Delsarte–Yudin bounds for 98 particles on the sphere S³ with the Coulomb repulsion 1/r

N = 98 classical particles lie on the unit sphere in ℝ⁴, and r is the chord between two. The energy E sums 1/r over all 4753 pairs, and E₀ is its minimum.

Bounds are rounded outwards (lower ones down, upper ones up). Gaps come from the printed bounds, and shares of the gap are rounded so that they add up.

With t = x·y = 1 − r²/2, a pair has f(t) = 1/(2 − 2t)^(1/2). The zonal polynomials of S³ are P₁ = t, P₂ = (4t² − 1)/3, P₃ = 2t³ − t, P₄ = (16t⁴ − 12t² + 1)/5, P₅ = (16t⁵ − 16t³ + 3t)/3, P₆ = (64t⁶ − 80t⁴ + 24t² − 1)/7, P₇ = 16t⁷ − 24t⁵ + 10t³ − t, … By the addition theorem, each structure factor S_k = 1 + (1/49) Σ_pairs P_k(t) is a sum of squares. For h = Σ c_k P_k,
E = 4802 c₀ − 49 h(1) + Σ_pairs (f − h) + 49 Σ_(k≥1) c_k S_k,
so E₀ ≥ 4802 c₀ − 49 h(1) if h ≤ f and c₁, c₂, … ≥ 0.

Where should h touch f? The uniform moments are ⟨t^j⟩ = 0, 1/4, 0, 1/8, 0, 5/64, 0, 7/128, 0, … If S₁ to S_m vanished, a particle's 97 partners would have Σ t^j = 98⟨t^j⟩ − 1 = −1, 47/2, −1, 45/4, −1, 213/32, −1, 279/64, −1, … up to j = m. Rule m, the Gauss or Radau quadrature for these sums, puts w partners at each root t of a polynomial. As f's derivatives are nonnegative, its Hermite interpolant there is an h ≤ f. Each has c_k ≥ 0, and proves E₀ ≥ 49 Σ w f. The last column is the rule's own 1 + Σ w P_(m+1)(t), which no real configuration can make negative. The table skips some m, and its entries are calculated from the unrounded t and w.
m | polynomial | t (w) | f(t) | lower bound | S_(m+1)
1 | 97t + 1 | −0.010 (97) | 0.7035 | 3343 | −31
2 | (t + 1)(64t − 15) | −1 (19.23), 0.234 (77.77) | 0.5000, 0.8081 | 3550 | −34
3 | 62t² + 2t − 15 | −0.508 (47.93), 0.476 (49.07) | 0.5758, 0.9768 | 3701 | −18
4 | (t + 1)(90t² − 26t − 15) | −1 (6.79), −0.289 (53.46), 0.577 (36.75) | 0.5000, 0.6229, 1.088 | 3756.9 | −19
7 | 544t⁴ + 80t³ − 378t² − 30t + 29 | −0.817 (12.72), −0.338 (33.68), 0.257 (34.88), 0.751 (15.72) | 0.5246, 0.6113, 0.8205, 1.416 | 3828.62 | −6.9
8 | (t + 1)(2320t⁴ − 448t³ − 1392t² + 168t + 87) | −1 (1.63), −0.701 (18.43), −0.208 (33.28), 0.334 (30.11), 0.769 (13.56) | 0.5000, 0.5421, 0.6433, 0.8665, 1.470 | 3833.31 | −5.7
9 | 688t⁵ + 240t⁴ − 592t³ − 144t² + 93t + 9 | −0.880 (6.98), −0.549 (21.49), −0.089 (30.38), 0.390 (25.9), 0.779 (12.25) | 0.5157, 0.5681, 0.6776, 0.9054, 1.504 | 3835.45 | −1.5
10 | (t + 1)(384t⁵ + 80t⁴ − 320t³ − 48t² + 48t + 3) | −1 (0.64), −0.829 (8.81), −1/2 (21.44), −0.060 (29.09), 0.400 (24.97), 0.781 (12.06) | 0.5000, 0.5229, 0.5774, 0.6867, 0.9131, 1.509 | 3835.69 | 4.8
At m = 11, 32t⁶ + 96t⁵ − 80t³ − 12t² + 12t + 1 has a root outside (−1, 1). Rule 10 has S₁₂ = 8.2, S₁₃ = −4.7, S₁₄ = −1.7, S₁₅ = 1.6, S₁₆ = 0.89.

For an explicit h of degree 7, round the nodes to −0.8, −0.8, −0.35, −0.35, 0.25, 0.25, 0.75, 0.75 (doubled where h is tangent). Calculated unrounded and shown to 5 decimals, f's divided differences are
order 0: 0.52705, 0.52705, 0.60858, 0.60858, 0.8165, 0.8165, 1.41421, 1.41421
order 1: 0.1464, 0.18119, 0.2254, 0.34653, 0.54433, 1.19543, 2.82843
order 2: 0.0773, 0.09825, 0.20188, 0.32967, 1.30221, 3.26599
order 3: 0.04655, 0.09869, 0.21299, 0.88412, 3.92756
order 4: 0.04966, 0.10886, 0.61011, 2.76676
order 5: 0.05638, 0.32339, 1.96059
order 6: 0.17226, 1.05626
order 7: 0.57032
h = 0.52705 + 0.1464(t + 0.8) + 0.0773(t + 0.8)² + 0.04655(t + 0.8)²(t + 0.35) + 0.04966(t + 0.8)²(t + 0.35)² + 0.05638(t + 0.8)²(t + 0.35)²(t − 0.25) + 0.17226(t + 0.8)²(t + 0.35)²(t − 0.25)² + 0.57032(t + 0.8)²(t + 0.35)²(t − 0.25)²(t − 0.75)
= 0.7056 + 0.3558t + 0.30411t² + 0.20187t³ − 0.12541t⁴ + 0.04993t⁵ + 0.7711t⁶ + 0.57032t⁷
= 0.8262 + 0.59709 P₁ + 0.48285 P₂ + 0.37542 P₃ + 0.26202 P₄ + 0.16976 P₅ + 0.08434 P₆ + 0.03565 P₇.
Here f − h = (t + 0.8)²(t + 0.35)²(t − 0.25)²(t − 0.75)² f⁽⁸⁾(ξ)/40320 ≥ 0, h(1) = 2.8333 and E₀ ≥ 3828.5.

Rule 10 violates S₁₃ ≥ 0. Linear programs go further, with h ≤ f proved in interval arithmetic.
degree | k > 10 held at S_k ≈ 0 | nearest shells t (w) with w ≥ 0.01, uncertified | lower bound | next S_k ≤ −0.002 (k ≤ 30) | seconds
13 | 13 | −0.044 (27.69), 0.404 (24.59), 0.781 (12.01) | 3835.74 | S₁₄ = −4.7 | 0.1
14 | 13, 14 | 0.01 (21.52), 0.411 (23.64), 0.781 (11.92) | 3835.81 | S₁₅ = −4.0 | 0.1
15 | 13, 14, 15 | 0.151 (13.14), 0.433 (20.48), 0.783 (11.68) | 3836.016 | S₁₆ = −1.5 | 0.1
16 | 13, 14, 15, 16 | 0.202 (12.47), 0.442 (18.83), 0.783 (11.63) | 3836.041 | S₁₇ = −1.6 | 0.09
30 | 13, 14, 15, 16, 17, 21, 22, 27 | 0.275 (12.65), 0.46 (15.43), 0.784 (11.51) | 3836.121 | – | 0.1

The best of 1000 numerical descents has, numerically, 51 kinds of site, with t from −0.944 to 0.837. Its verified energy gives 3836.121 ≤ E₀ ≤ 3836.884. Random positions average 4034.5, so the correlation energy (the amount that the upper bound saves) is 197.6. Relative to the correlation energy, the gap is 250% at degree 1, 145% at 2, 69% at 3, 40% at 4, 4.2% at 7, 1.8% at 8, 0.73% at 9, 0.60% at 10, 0.58% at 13, 0.54% at 14, 0.44% at 15, 0.43% at 16 and 0.39% at 30.

Of the remaining gap of 0.763, Σ (f − h) supplies 60.3% (all shares are uncertified, and from unrounded values). Here the trial's pairs are assigned to the relaxed optimum's nearest shell in t, for the first 7 of 10:
r | partners, relaxed | partners, trial | share of gap
0.657 | 11.5 | 12 | 56.8%
1.039 | 15.4 | 16.41 | 1.6%
1.204 | 12.6 | 11.65 | 0.1%
1.394 | 4.68 | 5.2 | under 0.1%
1.472 | 17.5 | 16.94 | under 0.1%
1.592 | 8.61 | 7.59 | under 0.1%
1.690 | 4.32 | 6.08 | under 0.1%
The S_k supply 39.7%, with 11.1% from those that the next table leaves out. Forbidding P_k at degree 30 adds the last column to the relative gap. A 0 means zero within the solvers' tolerance.
k | c_k | relaxed S_k | trial S_k | share of gap | loss
1 | 0.613 | 0 | 1.1×10⁻¹⁰ | under 0.1% | 578%
2 | 0.514 | 0 | 3.3×10⁻⁵ | 0.1% | 215%
8 | 0.0372 | 0 | 0.026 | 6.3% | 3.3%
9 | 0.0136 | 0 | 0.15 | 13.2% | 0.99%
10 | 0 | 0.66 | 1.0 | 0% | 0
11 | 0 | 5.7 | 5.2 | 0% | 0
12 | 0 | 2.4 | 1.9 | 0% | 0
13 | 0.00446 | 0 | 0.15 | 4.2% | 0.16%
14 | 0.00382 | 0 | 0.20 | 4.8% | 0.16%

No slack term can exceed the gap, so a ground state has every r ≥ 0.29 (by interval bounds on the last f − h; the trial's least is 0.571) and S₁ ≤ 0.763/(49c₁) ≤ 0.026, or |Σx| ≤ 1.6.